A local average in the two-species Widom–Rowlinson gas on the square lattice

The infinite square lattice has a site at each integer (x,y). Bonds join sites that differ by (1,0) or (0,1). Each site is empty (0, with n = 0) or holds a particle a or b (n = 1). cᵢⱼ is 1 for two particles of different species and otherwise 0. The Boltzmann weight has a factor (1 − cᵢⱼ) for each bond. Bound ⟨nᵢ⟩ on site (0,0), averaged over the lattice's symmetries, in any periodic Gibbs state.

Bounds are rounded outwards (lower ones down, upper ones up), and the gaps between them come from the printed numbers.

Averaging over lattice symmetries and permuting the species keeps a state Gibbs. In a Gibbs state any finite set of free sites has Boltzmann probabilities given its boundary (the Dobrushin–Lanford–Ruelle equations), but the boundary's distribution is unknown. So any quantity's average lies between its least and greatest conditional mean, and terms that average to zero by symmetry may be added to it first. The tables give these conditional means, with one boundary state for each distinct row of means, and in each ⟨X⟩ is the wanted average. Boundary states that break an exclusion, or leave the free sites no allowed state, cannot occur and are left out.

Let site 0 = (0,0) be free, with the boundary 1 = (1,0), 2 = (−1,0), 3 = (0,1), 4 = (0,−1). Take X = n₀ and Y = (n₁ + n₂ + n₃ + n₄)/4. By symmetry ⟨X⟩ = ⟨Y⟩.
boundary | odds 0:a:b | X | Y | X − (4/7)(X − Y) | X − (1/7)(X − Y)
0000 | 1:1:1 | 2/3 | 0 | 2/7 | 4/7
000a | 1:1:0 | 1/2 | 1/4 | 0.357 | 0.464
00aa | 1:1:0 | 1/2 | 1/2 | 0.500 | 0.500
00ab | 1:0:0 | 0 | 1/2 | 2/7 | 0.071
0aaa | 1:1:0 | 1/2 | 3/4 | 0.643 | 0.536
0aab | 1:0:0 | 0 | 3/4 | 0.429 | 0.107
aaaa | 1:1:0 | 1/2 | 1 | 0.786 | 4/7
aaab | 1:0:0 | 0 | 1 | 0.571 | 0.143
X − (4/7)(X − Y) is least at 0000 and 00ab, so ⟨X⟩ ≥ 2/7. X − (1/7)(X − Y) is greatest at 0000 and aaaa, so ⟨X⟩ ≤ 4/7.

Let sites 0 = (0,0) and 1 = (0,1) be free, with the boundary 2 = (1,0), 3 = (−1,0), 4 = (0,−1), 5 = (1,1), 6 = (−1,1), 7 = (0,2). Take X = (n₀ + n₁)/2 and Y = (n₂ + n₃ + n₄ + n₅ + n₆ + n₇)/6. By symmetry ⟨X⟩ = ⟨Y⟩.
boundary | odds 00:0a:0b:a0:aa:b0:bb | X | Y | X − (6/13)(X − Y) | X − (1/15)(X − Y)
000000 | 1:1:1:1:1:1:1 | 4/7 | 0 | 4/13 | 8/15
00000a | 1:1:0:1:1:1:0 | 1/2 | 1/6 | 0.346 | 0.478
0000aa | 1:1:0:1:1:1:0 | 1/2 | 1/3 | 0.423 | 0.489
0000ab | 1:0:0:1:0:1:0 | 1/3 | 1/3 | 0.333 | 0.333
000aaa | 1:1:0:1:1:1:0 | 1/2 | 1/2 | 0.500 | 0.500
000aab | 1:0:0:1:0:1:0 | 1/3 | 1/2 | 0.410 | 0.344
00a0ab | 1:0:0:1:0:0:0 | 1/4 | 1/2 | 0.365 | 0.267
00aaaa | 1:1:0:1:1:0:0 | 1/2 | 2/3 | 0.577 | 0.511
00aaab | 1:0:0:1:0:0:0 | 1/4 | 2/3 | 0.442 | 0.278
00abbb | 1:0:1:1:0:0:0 | 1/3 | 2/3 | 0.487 | 0.356
0aaaaa | 1:1:0:1:1:0:0 | 1/2 | 5/6 | 0.654 | 0.522
0aaaab | 1:0:0:1:0:0:0 | 1/4 | 5/6 | 0.519 | 0.289
0ab0ab | 1:0:0:0:0:0:0 | 0 | 2/3 | 4/13 | 0.044
0abaab | 1:0:0:0:0:0:0 | 0 | 5/6 | 0.385 | 0.056
aaaaaa | 1:1:0:1:1:0:0 | 1/2 | 1 | 0.731 | 8/15
aaaaab | 1:0:0:1:0:0:0 | 1/4 | 1 | 0.596 | 0.300
aabaab | 1:0:0:0:0:0:0 | 0 | 1 | 0.462 | 0.067
X − (6/13)(X − Y) is least at 000000 and 0ab0ab, so ⟨X⟩ ≥ 4/13. X − (1/15)(X − Y) is greatest at 000000 and aaaaaa, so ⟨X⟩ ≤ 8/15.

Using every such identity gives a linear program for the boundary states' probabilities. Each row below adds one set of free sites, which replaces any that it contains. Gaps are relative to |⟨nᵢ⟩|, which is 0.428 at the Monte Carlo estimate.
region added | unknowns | ⟨nᵢ⟩ ≥ | ⟨nᵢ⟩ ≤ | gap | time
each single site | 13 | 0.285 | 0.572 | 67% | <0.01 s
(0,0), (0,1) | 73 | 0.322 | 0.508 | 43% | 0.02 s
(0,0), (1,0), (0,1) | 352 | 0.386 | 0.482 | 22% | 0.2 s
(0,0), (0,1), (0,2) | 733 | 0.386 | 0.482 | 22% | 1 s
(0,0), (1,0), (0,1), (1,1) | 560 | 0.386 | 0.482 | 22% | 0.5 s
(1,−1), (0,0), (1,0), (2,0), (1,1) | 669 | 0.386 | 0.482 | 22% | 2 s

In row 3, the range is [0.000, 0.667] from one region and its own symmetries alone, [0.326, 0.508] with identities between single sites and [0.366, 0.489] with those between pairs. Using translations as the only lattice symmetry gives [0.361, 0.497]. With an added weight w^(nᵢ) for each site, row 3 gives [0.360, 0.432] at w = 4/5, [0.371, 0.451] at w = 7/8, [0.400, 0.513] at w = 8/7 and [0.409, 0.535] at w = 5/4.